Ground state of 25 particles with the inverse-cube repulsion 1/r³ in a 3D quartic trap

25 identical classical particles move in 3 dimensions, each with the energy U = ρ⁴/4 at distance ρ from the centre. Each of the 300 pairs adds v = 1/r³, with r the straight-line distance. Enclose the lowest energy E₀ over all configurations.

Bounds are rounded outwards (lower ones down, upper ones up). Gaps come from the printed bounds.

The tangent in r² at r = 2.06 gives v ≥ 0.28598 − 0.040435r² (rounded outwards). As Σ_pairs r² ≤ 25 Σρ², each particle is left with U − 1.010875ρ² ≥ −1.0219, and E₀ ≥ 60.2.

The best of 600 numerical descents (point group O), with its particles grouped by ρ, and with distances and energies from the unrounded positions:
particles | ρ | nearest r | ΣU | Σv within
1 | 0 | 1.624 | 0 | 0
24 | 1.624 | 1.172 | 41.69 | 49.98
Pairs between rows add 5.61. The total, verified and rounded up, gives E₀ ≤ 97.28.

Let K(x, x′) = Σ_m K_m(ρ, ρ′) P_m(cos γ), with Legendre polynomials of the angle γ at the centre. If each K_m is a positive semidefinite form in a few functions of ρ, then Σ_ij K, with i = j included, is a sum of squares. Subtracting it and sharing the one-body terms among the pairs gives E₀ ≥ 300 min [v − 2K(x, x′) + W(x) + W(x′)] with W = [U − K(x, x)]/24. With functions adapted to the trial configuration above, a semidefinite program picks K at sampled positions, and the minimum is then bounded rigorously on small cells, and far out by the growth of U. Its dual, the relaxed optimum, is a pair distribution that no configuration need have. The table gives its (uncertified) particle count and mean ρ in zones cut midway between the rows above. Gaps are relative to 25a|v′(a)| = 46.8, with a = 1.17 the median nearest distance.
functions for m = 0, 1, … | relaxed optimum | lower bound | gap | seconds
3 1 1 1 | 0.98 at 0.62, 24.02 at 1.45 | 78.6 | 40% | 4.3
4 2 2 1 1 1 | 0.02 at 0.44, 24.98 at 1.51 | 91.11 | 13% | 4.9
5 3 3 2 2 1 1 | 1.05 at 0.13, 23.95 at 1.61 | 95.95 | 2.8% | 5.7
6 4 3 3 2 2 2 1 1 1 | 1.35 at 0.32, 23.65 at 1.62 | 96.69 | 1.3% | 5.7
6 5 4 4 3 3 3 2 2 1 1 1 1 | 1.3 at 0.27, 23.7 at 1.63 | 96.87 | 0.88% | 5.8

A harmonic costs nothing on a thin shell where its own sum vanishes. On the trial's largest row, the unrounded angles give Σ_ij P_m(cos γ) = 0, 0, 0, 0.21, 0, 0.68, 0, 55.73, 104.12, 18.61, 0, 11.11 for m = 1 to 12. Of the best kernel's gap of 0.41 (with shares from unrounded values), 17% is the trial's Σ_ij K, led by m = 4 (9%) and m = 6 (8%). Passing from sampled positions to whole cells loses 9%, and the rest is pairs above the minimum.

The number n of particles with ρ < 0.8125 is 1 in the trial and 1.3 in the best kernel's relaxed optimum. Once n is fixed, pairs with two, one or no particles there can have separate minima. For n = 1 a new kernel gives 24 × 0.31729 + 276 × 0.32343 ≥ 96.88. One more kernel is made for n = 0 and one for n = 2 to 25 together (20 s in all), and each n takes the best bound from any kernel, the earlier ones included:
n | E, at least
0 | 97.62
1 | 96.88
2 | 96.91
3 | 97.27
4 to 25 | 97.72
Bounds above 97.28 rule out all but n = 1 to 3 for a ground state. In all, 96.88 ≤ E₀ ≤ 97.28, a gap of 0.85% against the tangent's 79%.